A ±J spin glass on the diamond lattice, repeating every 16 sites

The infinite diamond lattice has sites (0,0,0), (1,1,1), repeated with periods (2,2,0), (2,0,2) and (0,2,2), with metric R² = x² + y² + z². Spins σ = ±1 have H = −Σ J σσ′, with bonds on the pairs at R² = 3. The couplings have periods (4,4,0), (4,0,4) and (0,4,4). A cell's sites are a (0,0,0), b (2,2,0), c (1,1,1), d (3,3,1), e (2,0,2), f (0,2,2), g (4,2,2), h (2,4,2), i (3,1,3), j (1,3,3), k (5,3,3), l (3,5,3), m (2,2,4), n (4,4,4), o (3,3,5), p (5,5,5). Two letters name a bond, which may cross into the next cell. Unless listed, J = 1.

Sample 1: J = −1 on aj, bk, bl, ce, eo, gk, im, ln, mo.
Sample 2: J = −1 on ei, gi, gk, gp, kn, mp.
Sample 3: J = −1 on ac, bk, dg, ei, fl, gk, gp, hp, jm, kn, ln, np.
Sample 4: J = −1 on aj, cf, dh, ek, hp.

Bound each sample's ground-state energy per cell, E₀, over all configurations of the infinite lattice.

Per cell, E = −S + 2W, where S is the sum of the strengths |J|, and W is that sum over the broken (positive) terms. A loop with a negative product of J is frustrated: it must break a bond. If such loops are weighted so that those through each term add to at most its strength, their total weight is at most W. Those tried here repeat no letter, and loops must close in the infinite lattice.

Sample 1 has S = 32. Its shortest candidates have 6 terms (adbkei, adgpmj, adhpmi, aigphj, bceigd, bcfonk, bdhpnk, bkeofl, bkgphl, dgimjh, eigpno, eimpnk, ekgpmo, fjmpnl, flhpmo, gimonk), and the best weights give W ≥ 3.
The certificate puts weight 1 on bkgphl, bceigd, fjmpnl. So E₀ ≥ −32 + 2·3 = −26.
Setting σ = +1 only on e, i, k, n, o, p, and reversing all spins with each step of (4,0,4) or (0,4,4), breaks bk, gi, mp, so W = 3 and E₀ = −26. A ground state can break terms with spare strength only at zero density, and here these are ac, ad, ai, aj, cf, dh, ek, eo, fo, hj, im, kn, mo, no.

Sample 2 has S = 32. Its shortest candidates have 6 terms (acekgd, adbkei, adhpmi, aieofj, bcfonk, bdgpnl, bdhpnk, ceimjf, ceknlf, dgimjh, eigpno, eimpnk, ekgpmo, fjmpnl, flhpmo, gimonk), and the best weights give W ≥ 4.
The certificate puts weight 1/2 on acekgd, adbkei, bdgpnl, bcfonk, ceimjf, fjmpnl, flhpmo, gimonk. So E₀ ≥ −32 + 2·4 = −24.
Setting σ = +1 only on g breaks dg, ei, kn, mp, so W = 4 and E₀ = −24. Strength is spare on ac, ai, aj, bc, bl, dh, eo, gi, gp, hj, hl, hp.

Sample 3 has S = 32. Its shortest candidates have 6 terms (acbkgi, acblhj, acekgd, acfomi, adblfj, adgpmj, adhpmi, aieofj, bceonl, ceknlf, eigpno, eimpnk), and the best weights give W ≥ 4.
The certificate puts weight 1 on acblhj, adhpmi, ceknlf, eigpno. So E₀ ≥ −32 + 2·4 = −24.
Setting σ = +1 only on g, i, m, n, o, and reversing all spins with each step of (4,0,4), breaks ac, eo, fl, mp, so W = 4 and E₀ = −24. Strength is spare on bd, bk, dg, fj, fo, gk, jm, mo.

Sample 4 has S = 32. Its shortest candidates have 6 terms (acblhj, acekgd, aceomj, acfomi, adbkei, adblfj, adgpmj, aieofj, bcfonk, bkeofl, bkgphl, ceimjf, dgimjh, dgknlh, eimpnk, ekgpmo, fjhpno, flhpmo), and the best weights give W ≥ 13/3. Breaking aj, ek, fo in 2/3 of the cells and bk, dh, fj, gk, hl, im, jm in 1/3 of the cells would pay for these, but gives acflnkgd only 1/3 of a break. Allowing up to 8 terms (42 candidates) gives 5.
The certificate puts weight 1/2 on aceomj, adblfj, adbkei, bcfonk, dgknlh, dgimjh, ekgpmo, fjhpno, acblhpgi, ceimpnlf. So E₀ ≥ −32 + 2·5 = −22.
Setting σ = +1 on the whole cell breaks aj, cf, dh, ek, hp, so W = 5 and E₀ = −22. The shortest loops proved 87% of W.

All this took 0.3 s, with the cell's loops already listed.